Spectral gap of a quantum graph with eight vertices and eleven wires

The wires are AB, AC, DG of length 1; BD, BF, DE, EF of length 2; AG, CE, CG, FH of length 4. The Hamiltonian is −d²/dx², with ψ continuous and outgoing slopes that add up to zero at each vertex, so λ₁ = 0. Bound the gap λ₂. Which wire's length matters most?

Bounds are rounded outwards (lower ones down, upper ones up). Percentages and ratios come from the printed bounds.

Cutting FH disconnects the graph, so rearrangement compares it only with an interval of the same length 27 (Nicaise): λ₂ ≥ π²/729 ≥ 0.0135.

From above, take ψ linear on each wire, with A = −2, B = −1, C = −2, D = −2, E = 0, F = 3, G = −3, H = 10.

wire | ℓ | ∫ψ′² | ∫ψ | ∫ψ²
AB | 1 | 1 | −3/2 | 7/3
AC | 1 | 0 | −2 | 4
AG | 4 | 1/4 | −10 | 76/3
BD | 2 | 1/2 | −3 | 14/3
BF | 2 | 8 | 2 | 14/3
CE | 4 | 1 | −4 | 16/3
CG | 4 | 1/4 | −10 | 76/3
DE | 2 | 2 | −2 | 8/3
DG | 1 | 1 | −5/2 | 19/3
EF | 2 | 9/2 | 3 | 6
FH | 4 | 49/4 | 26 | 556/3
all | 27 | 123/4 | −4 | 272

With its mean removed, λ₂ ≤ (123/4)/(272 − (−4)²/27) = 3321/29312 ≤ 0.1133.

On all such functions, ∫ψ′² − 0.111∫ψ² has the diagonal (2.028, 1.815, 1.167, 1.815, 0.954, 0.954, 1.167, 0.102) and the off-diagonals −1.0185 for ℓ = 1, −0.537 for ℓ = 2 and −0.324 for ℓ = 4. Of its pivots 2.03, 1.30, 0.455, 1.50, 0.408, −1.14, 3.00, 0.0015, one is negative, so these functions' gap exceeds 0.111. The rest of a general ψ vanishes at the vertices, adds its energy without a cross term, and costs at least π²/16. By Cauchy–Schwarz, 1/λ₂ ≤ 1/0.111 + 16/π², so λ₂ ≥ 0.09407. Dividing the wires into equal elements, the same two arguments give:

length | nodes | lower | upper | width/upper | time
1 | 24 | 0.09824 | 0.09924 | 1.0% | 2 ms
1/2 | 51 | 0.09838 | 0.09863 | 0.25% | 3 ms
1/4 | 105 | 0.098413 | 0.098475 | 0.063% | 10 ms
1/8 | 213 | 0.098421 | 0.098437 | 0.016% | 40 ms

On a wire of length ℓ, a solution of energy k² is fixed by its end values, which allows an exact count. The number of levels below k² is Σ⌊kℓ/π⌋ plus the number of negative Gaussian pivots of the vertex matrix with diagonal Σ cot kℓ and off-diagonals −1/sin kℓ.

Here every kℓ is below π, so only the pivots count.

k | pivots, A to H | count
0.31372 | 6.49, 4.22, 1.50, 4.87, 1.39, −2.93, 10.8, 4.1×10⁻⁵ | 1
0.31373 | 6.49, 4.22, 1.50, 4.87, 1.39, −2.93, 10.8, −2.8×10⁻⁵ | 2

The count alone gives 0.0984202 ≤ λ₂ ≤ 0.0984266, and its lower bound is 7.3 times the first one. The elements' best lower bound is sharper, so in all 0.098421 ≤ λ₂ ≤ 0.0984266.

Shortening a wire cannot lower λ₂. Here each in turn loses a length of 1/2.

wire | trial ψ at its vertices | new λ₂ ≥ | new λ₂ ≤ | change of midpoint
FH | 3, 10 | 0.11413 | 0.11414 | +16%
BF | −1, 3 | 0.10446 | 0.10447 | +6.1%
EF | 0, 3 | 0.10269 | 0.10270 | +4.3%
CE | −2, 0 | 0.099325 | 0.099326 | +0.92%
DE | −2, 0 | 0.099583 | 0.099584 | +1.2%
AB | −2, −1 | 0.10131 | 0.10132 | +2.9%
AG | −2, −3 | 0.099522 | 0.099523 | +1.1%
BD | −1, −2 | 0.099008 | 0.099009 | +0.59%
CG | −2, −3 | 0.099711 | 0.099712 | +1.3%
DG | −2, −3 | 0.10053 | 0.10054 | +2.1%
AC | −2, −2 | 0.099395 | 0.099396 | +0.99%

Among these, the largest rise is 16%, for FH.